Anticommutation bounds for Ising bonds with mixed axes in a field on a 9-site fragment of the face-centred cubic lattice

With Pauli matrices X, Y, Z on 9 sites, H is the sum of
−3XᵢXⱼ on i–j = 1–4, 3–6, 8–9
−2ZᵢZⱼ on i–j = 1–2, 1–5, 2–3, 2–5, 2–6, 4–5, 4–7, 5–7, 7–8, 7–9
−Zᵢ on every site
Bound its lowest eigenvalue E₀.

Bounds, including those on the stars' eigenvalues, are rounded outwards (lower ones down, upper ones up). Percentages come from the printed bounds.

The 22 terms alone give E₀ ≥ −3×3 − 10×2 − 9×1 = −38. If strings P anticommute in pairs, (Σ cP)² = Σ c². Split H into such groups, and add up their minima:
  −3X₁X₄ − 2Z₁Z₂ ≥ −√13
  −3X₃X₆ − 2Z₂Z₃ ≥ −√13
  −3X₈X₉ − 2Z₇Z₈ ≥ −√13
  the 16 terms left, one by one, ≥ −23
So E₀ ≥ −3×√13 − 7×2 − 9×1 ≥ −33.817.

Halving some terms between two groups does better:
  −1.5X₁X₄ − 2Z₁Z₅ ≥ −2.5
  −1.5X₁X₄ − 2Z₄Z₅ ≥ −2.5
  −1.5X₃X₆ − 2Z₂Z₃ ≥ −2.5
  −1.5X₃X₆ − 2Z₂Z₆ ≥ −2.5
  −1.5X₈X₉ − 2Z₇Z₈ ≥ −2.5
  −1.5X₈X₉ − 2Z₇Z₉ ≥ −2.5
  the 13 terms left, one by one, ≥ −17
So E₀ ≥ −6×2.5 − 4×2 − 9×1 ≥ −32.000.

Or split H into stars, each with the field on a site and half of each of its bonds. Their lowest eigenvalues are at least −3.355 for {1,4}, −5 for {2,5,7} and −2.501 for {3,6,8,9}, so E₀ ≥ −31.714.

From above, take a stabilizer state with Z₁ = Z₂ = Z₃ = Z₄ = Z₅ = Z₆ = Z₇ = Z₈ = Z₉ = +1. Then Z₁Z₂ = Z₁·Z₂ = +1, Z₁Z₅ = Z₁·Z₅ = +1, Z₂Z₃ = Z₂·Z₃ = +1, Z₂Z₅ = Z₂·Z₅ = +1, Z₂Z₆ = Z₂·Z₆ = +1, Z₄Z₅ = Z₄·Z₅ = +1, Z₄Z₇ = Z₄·Z₇ = +1, Z₅Z₇ = Z₅·Z₇ = +1, Z₇Z₈ = Z₇·Z₈ = +1 and Z₇Z₉ = Z₇·Z₉ = +1. The other 3 terms average 0, as each anticommutes with one of these (X₁X₄ with Z₁, X₃X₆ with Z₃, X₈X₉ with Z₈). So E₀ ≤ −10×2 − 9×1 = −29.

Diagonalization certifies −30.85672 ≤ E₀ ≤ −30.85671. Relative to that upper bound, the groups are 3.7% off, the stars 2.8% and the stabilizer state 6.0%. A moment bound minimizes ⟨H⟩ requiring only ⟨O†O⟩ ≥ 0, for O in the span of 1 and:
  the 27 single Paulis (21 moments after symmetry): E₀ ≥ −32.867, 6.5% off
  the 22 terms, knowing only which anticommute (Lovász): E₀ ≥ −30.8568, <0.001% off
  the terms, with their true products (63 moments): E₀ ≥ −30.8568, <0.001% off
  + all strings on a site or bond (115 moments): E₀ ≥ −30.8568, <0.001% off
  + products of touching terms (155 moments, 0.1 s): E₀ ≥ −30.8568, <0.001% off
  + products of any two terms (401 moments, 2 s): E₀ ≥ −30.8568, <0.001% off

Uncertified means of each type of term:
term | Lovász | last relaxation | a ground state
XX | 0.394 | 0.394 | 0.394
ZZ | 0.941 | 0.941 | 0.941
Z | 0.944 | 0.944 | 0.944